Two qubits with Heisenberg exchange, and one mode with transverse coupling

With Pauli matrices X, Y, Z and an untruncated oscillator a, in units of a's quantum,
H = Z₁ + Z₂ − 0.5(X₁X₂ + Y₁Y₂ + Z₁Z₂) + a†a + 0.5(X₁ − X₂)(a + a†).
Bound the ground energy E from below, by sums of squares and by constraints on the ground state's moments.

Bounds are rounded outwards (lower ones down, upper ones up). Gaps and percentages come from the printed numbers, unless stated otherwise.

H is real and commutes with Z₁Z₂(−1)^(a†a) and the relabelling (2 → 1, 1 → 2, a → −a). A Ritz state with up to 8 quanta gives E ≤ −2.61772596, which is S ≈ 0.118 below the uncoupled level at −2.500. Dropping the square A†A with A = 0.5(X₁ − X₂) + a leaves −0.5 + Z₁ + Z₂ − 0.5(Y₁Y₂ + Z₁Z₂), so E ≥ −3.0616, a gap of 3.8 S.

Any other squares A†A may be dropped too, if what remains acts on the qubits alone. Letting A combine a, a† and qubit operators of the same symmetry gives −2.6189, closing 99.7% of that gap. No single further pair of terms, a symmetrized Pauli operator times a lowering and a raising operator, gains much.

Pruned and rounded, such a certificate is H = R + Σ Qᵢⱼvᵢ†vⱼ, with Q positive semidefinite and given by its lower triangle:
v = (X₁ − X₂, i(Y₁ − Y₂), a, a†),
Q = [0.503; −0.497, 0.503; 0.304, −0.209, 0.903; 0.196, −0.209, 0, 0.097].
Expanding reproduces H's terms with oscillators, here up to adjoints and relabelling:
X₁a: 0.304 + 0.196 = 0.5
a†a: 0.903 + 0.097 = 1
iY₁a: 0.209 − 0.209 = 0
What remains is R = −2.109 + 0.006(Z₁ + Z₂) + 0.506(X₁X₂ + Y₁Y₂) − 0.5Z₁Z₂, whose lowest eigenvalue gives E ≥ −2.621. This short version closes 99% of the first gap.

Allowing every A that is linear in the oscillator is the same as minimizing ⟨H⟩ over moments of degree 2 with all ⟨A†A⟩ ≥ 0, and gives −2.617743. An eigenstate also has ⟨[H, O]⟩ = 0, which that optimum violates. For example, with shares from unrounded bounds:
[H, X₁X₂a²] = X₁a − X₂a − 2X₁X₂a² + 2i(X₁Y₂a² + Y₁X₂a²) has the mean 9.0e-4. Imposed alone, it closes under 1% of what is left.
A ground state has ⟨O†[H, O]⟩ ≥ 0 as well, since O cannot lower its energy. One case limits the fourth moment:
O = a²: ⟨X₁a†²a − X₂a†²a + 2a†²a²⟩ ≤ 0.

In the table O runs over the products whose commutator fits the degree, and ⟨Oᵢ†[H, Oⱼ]⟩ is a positive matrix.
constraints | moments | lower bound | gap/S | time
degree 2: squares | 19 | −2.617743 | 1.4e-4 | 10 ms
and [H, O] | 19 | −2.6177345 | 7.2e-5 | 20 ms
and O†[H, O] | 19 | −2.6177345 | 7.2e-5 | 30 ms
degree 4: squares alone | 44 | −2.617743 | 1.4e-4 | 20 ms
and O†[H, O] for O = a² | 44 | −2.6177295 | 3.0e-5 | 20 ms
and [H, O] | 44 | −2.6177276 | 1.4e-5 | 20 ms
and O†[H, O] | 44 | −2.61772598* | 1.7e-7 | 40 ms
*Proved, but the solver was too inaccurate to tell whether these constraints give more.
Squares of degree 4 alone gain nothing, as their quartic terms cannot cancel. The solver's residuals are bounded with the ground state's ‖aᵏψ‖ ≤ 1, which follows from taking those powers for O. Maximizing ⟨H⟩ under the last row's constraints gives E ≤ −2.6177259 with no trial state.

With ⟨H⟩ held below the Ritz bound, the sixth row encloses these moments of the equal mixture of ground states:
moment | first row's optimum (uncertified) | proved
⟨Z₁⟩ | −0.969 | [−0.9692, −0.9691]
⟨X₁X₂⟩ | −0.088 | [−0.0882, −0.0881]
⟨Y₁Y₂⟩ | 0.034 | [0.0335, 0.0336]
⟨Z₁Z₂⟩ | 0.945 | [0.9454, 0.9455]
⟨X₁a⟩ | −0.141 | [−0.1407, −0.1406]
⟨a²⟩ | 0.141 | [0.1406, 0.1407]
⟨a†a⟩ | 0.047 | [0.0473, 0.0474]